Squares of spin sums for a Heisenberg magnet on two tetrahedra that share a corner

Site i has spin sᵢ and spin vector Sᵢ (ħ = 1). Enclose the lowest eigenvalue E₀ of
  (a) H = 3S₁·S₂ + 3S₁·S₃ + 2S₁·S₄ + 3S₂·S₃ + 2S₂·S₄ + 2S₃·S₄ + 2S₄·S₅ + 2S₄·S₆ + 2S₄·S₇ + 3S₅·S₆ + 3S₅·S₇ + 3S₆·S₇, with all spins 1
  (b) H = S₁·S₂ + S₁·S₃ + S₁·S₄ + S₂·S₃ + S₂·S₄ + S₃·S₄ + S₄·S₅ + S₄·S₆ + S₄·S₇ + S₅·S₆ + S₅·S₇ + S₆·S₇, with all spins 5/2
  (c) H = S₁·S₂ + S₁·S₃ + S₁·S₄ + S₂·S₃ + S₂·S₄ + S₃·S₄ + S₄·S₅ + S₄·S₆ + S₄·S₇ + S₅·S₆ + S₅·S₇ + S₆·S₇, with all spins 7/2

Bounds are rounded outwards (lower ones down, upper ones up). Percentages come from the rounded numbers as printed, and those for product states are rounded up.

(a) Each Sᵢ² is a number, so any diagonal may be added to the matrix of couplings. The diagonal (3, 3, 3, 3, 3, 3, 3) makes it positive semidefinite:
  2H + 3S₁² + 3S₂² + 3S₃² + 3S₄² + 3S₅² + 3S₆² + 3S₇² = (1/3)(3S₁ + 3S₂ + 3S₃ + 2S₄)² + (1/3)(2S₄ + 3S₅ + 3S₆ + 3S₇)² + (1/3)S₄².
So E₀ ≥ −[3·2 + 3·2 + 3·2 + 3·2 + 3·2 + 3·2 + 3·2]/2 = −21. Not every square can vanish:
  (3S₁ + 3S₂ + 3S₃ + 2S₄)² ≥ 2. With A = S₁ + S₂ + S₃ and B = S₄ it equals 6(A + B)² + 3A² − 2B², which is least when A + B, A and B have the spins 0, 1 and 1.
  (2S₄ + 3S₅ + 3S₆ + 3S₇)² ≥ 2. With A = S₄ and B = S₅ + S₆ + S₇ it equals 6(A + B)² − 2A² + 3B², which is least when the spins are 0, 1 and 1.
  S₄² ≥ 2, as its spin is at least 1.
This adds [(1/3)·2 + (1/3)·2 + (1/3)·2]/2, and E₀ ≥ −20.

For an upper bound, take coherent spins in a plane, with sites 1 to 7 at 0°, 300°, 150°, 150°, 150°, 0°, 300°. Each bond gives its coupling times sᵢsⱼ times a cosine. Leaving out any zeros, ⟨H⟩ = 3·(1/2) + 3·(−√3/2) + 2·(−√3/2) + 3·(−√3/2) + 2·(−√3/2) + 2 + 2 + 2·(−√3/2) + 2·(−√3/2) + 3·(−√3/2) + 3·(−√3/2) + 3·(1/2) = 7 − 10√3 ≤ −10.3205. For classical vectors of lengths sᵢ the same identity gives H ≥ −21/2, so no product state is more than 1.8% deeper.

To do better, take the state with
  S₁ + S₅ (spin 2) and S₄ coupled to spin 1 up, with scalar product −3 and ⟨S₁ᶻ⟩ = ⟨S₅ᶻ⟩ = 3/4, ⟨S₄ᶻ⟩ = −1/2
  the singlets S₂·S₃ = S₆·S₇ = −2
In a group of sites at its largest spin p, Sᵢ acts as sᵢ/p times the group's spin, and an inner bond gives sᵢsⱼ. The moments follow from a rule: if spins p and q are coupled to total spin S with Sᶻ = S, the first has the mean z component [S(S+1) + p(p+1) − q(q+1)]/(2S + 2). A bond between separate factors of the state gives ⟨Sᵢᶻ⟩⟨Sⱼᶻ⟩. This gives ⟨H⟩ = 2·(−3/2) + 3·(−2) + 2·(−3/2) + 3·(−2) = −18.

Hence −20 ≤ E₀ ≤ −18, a gap of 11% of the trial energy's depth below the spectrum's mean (at 0). Numerically (uncertified) E₀ ≈ −19.0000, so the lower bound has 50% of the slack.

(b) The diagonal (1, 1, 1, 2, 1, 1, 1) makes the couplings positive semidefinite:
  2H + S₁² + S₂² + S₃² + 2S₄² + S₅² + S₆² + S₇² = (S₁ + S₂ + S₃ + S₄)² + (S₄ + S₅ + S₆ + S₇)².
So E₀ ≥ −[35/4 + 35/4 + 35/4 + 2·(35/4) + 35/4 + 35/4 + 35/4]/2 = −35.

For an upper bound, take coherent spins in a plane, with sites 1 to 7 at 0°, 0°, 180°, 180°, 0°, 0°, 180°. Then ⟨H⟩ = 25/4 + (25/4)·(−1) + (25/4)·(−1) + (25/4)·(−1) + (25/4)·(−1) + 25/4 + (25/4)·(−1) + (25/4)·(−1) + 25/4 + 25/4 + (25/4)·(−1) + (25/4)·(−1) = −25. For classical vectors the same identity gives H ≥ −25, so this is a classical ground state.

To do better, take the state with
  S₁ + S₅ (spin 5) and S₄ coupled to spin 5/2 up, with scalar product −15 and ⟨S₁ᶻ⟩ = ⟨S₅ᶻ⟩ = 15/7, ⟨S₄ᶻ⟩ = −25/14
  the singlets S₂·S₃ = S₆·S₇ = −35/4
This gives ⟨H⟩ = −15/2 − 35/4 − 15/2 − 35/4 = −65/2 = −32.5.

Hence −35 ≤ E₀ ≤ −32.5, a gap of 7.7% of the trial energy's depth below the spectrum's mean (at 0).

(c) The diagonal (1, 1, 1, 2, 1, 1, 1) makes the couplings positive semidefinite:
  2H + S₁² + S₂² + S₃² + 2S₄² + S₅² + S₆² + S₇² = (S₁ + S₂ + S₃ + S₄)² + (S₄ + S₅ + S₆ + S₇)².
So E₀ ≥ −[63/4 + 63/4 + 63/4 + 2·(63/4) + 63/4 + 63/4 + 63/4]/2 = −63.

For an upper bound, take coherent spins in a plane, with sites 1 to 7 at 0°, 0°, 180°, 180°, 0°, 0°, 180°. Then ⟨H⟩ = 49/4 + (49/4)·(−1) + (49/4)·(−1) + (49/4)·(−1) + (49/4)·(−1) + 49/4 + (49/4)·(−1) + (49/4)·(−1) + 49/4 + 49/4 + (49/4)·(−1) + (49/4)·(−1) = −49. For classical vectors the same identity gives H ≥ −49, so this is a classical ground state.

To do better, take the state with
  S₂ + S₇ (spin 7) and S₄ coupled to spin 7/2 up, with scalar product −28 and ⟨S₂ᶻ⟩ = ⟨S₇ᶻ⟩ = 28/9, ⟨S₄ᶻ⟩ = −49/18
  the singlets S₁·S₃ = S₅·S₆ = −63/4
This gives ⟨H⟩ = −63/4 − 14 − 14 − 63/4 = −119/2 = −59.5.

Hence −63 ≤ E₀ ≤ −59.5, a gap of 5.9% of the trial energy's depth below the spectrum's mean (at 0).